Bound states of a waveguide junction with three leads

· ↑ · · A · ·
· B C · D E F
· · G H I · ↓
J K L · · · ·
↓ · · · · · ·

The lettered columns are 1, 2, 1, 1, 2, 2 and 1 wide, and the rows, from the top, 2, 2, 1 and 2 high. Each arrow continues its row or column to infinity. With hard walls, bound the eigenvalues λₙ of −∇² below the continuum.

Bounds are rounded outwards (lower ones down, upper ones up). Gaps and binding energies come from the printed numbers.

The leads are 1 and 2 wide, so the continuum's edge is π²/4 = 2.467401. Hersch's method gives each shared border its own number p, and adds p∫ψ² over that border to the energy on one side and −p∫ψ² on the other, which changes nothing in total. Each piece then separates into intervals with these Robin coefficients at their ends (∞ at walls), and λ₁ is at least the lowest piece's level. The table gives each interval's two coefficients and its ground state, with rounded constants and coordinates measured within the piece, and adds up the exact levels, each rounded down.

piece | x ends: ground state | y ends: ground state | level ≥
A | (∞, ∞): sin(πx/2) | (−0.8, ∞): sinh(0.713(2−y)) | 2.467 − 0.508 = 1.959
B | (∞, 0.1): sin(0.844x) | (∞, 0.76): sin(1.09y) | 0.712 + 1.187 = 1.899
C | (−0.1, ∞): sin(1.50(1−x)) | (−0.7, ∞): sinh(0.570(2−y)) | 2.263 − 0.326 = 1.937
D | (∞, 0.8): sin(1.10x) | (0.9, 0.8): cos(0.809y − 0.84) | 1.209 + 0.654 = 1.863
E | (−0.8, 0.9): sinh(0.796(2−x) + 1.4) | (∞, ∞): sin(πy/2) | −0.634 + 2.467 = 1.833
F | (−0.9, ∞): sin(0.542(1−x)) | (2.83, ∞): sin(1.35(2−y)) | 0.294 + 1.818 = 2.112
G | (∞, −0.9): sin(0.542x) | (1.4, 0.7): cos(1.31y − 0.82) | 0.294 + 1.715 = 2.009
H | (0.9, −2.8): cosh(2.81x + 0.33) | (∞, ∞): sin(πy) | −7.899 + 9.869 = 1.970
I | (2.8, ∞): sin(1.35(2−x)) | (∞, −0.9): sin(0.542y) | 1.813 + 0.294 = 2.107
J | (∞, −0.9): sin(0.542x) | (2.83, ∞): sin(1.35(2−y)) | 0.294 + 1.818 = 2.112
K | (0.9, −0.8): sinh(0.796x + 1.4) | (∞, ∞): sin(πy/2) | −0.634 + 2.467 = 1.833
L | (0.8, ∞): sin(1.96(1−x)) | (∞, −1.4): sinh(1.39y) | 3.836 − 1.930 = 1.906

The leads at F and J, with p = −2.83, have π² − 2.83² ≥ 1.860 and the lead at B, with p = −0.76, has π²/4 − 0.76² ≥ 1.889. So λ₁ ≥ 1.833.

Cutting off a lead 1.5 widths down with a Robin wall of coefficient κ leaves a tail that costs at least its threshold minus κ². So λₙ is at least the smaller of that and the cut region's n-th level, which finite elements bound by Lehmann–Goerisch. The same functions, with tails that decay at the rate κ, give upper bounds. Binding is the edge minus the upper bound.

n | widest lead's κ | lower | upper | binding/edge | gap/binding
1 | 0.6361 | 2.06259 | 2.06267 | 16.4% | 0.020%
2 | 0.2495 | 2.40507 | 2.40512 | 2.52% | 0.080%

Neumann cuts at the arrows' tails (Robin ones in narrower leads) leave level 3 at or above 3.006, so exactly two levels lie below the edge. The maps give the trial probabilities in percent (uncertified), with the sign of ψ, or ± where both signs matter.

n = 1, with under 1% in the leads:
 ·  ·  ·  · 10  ·  ·
 · <1 <1  · 66 20 <1
 ·  · <1 <1  4  ·  ·
<1 <1 <1  ·  ·  ·  ·

n = 2, with 53% in the leads:
  ·   ·   ·   ·  <1   ·   ·
  · +42  +5   ·  <1  <1  <1
  ·   ·  <1  <1  <1   ·   ·
 <1  <1  <1   ·   ·   ·   ·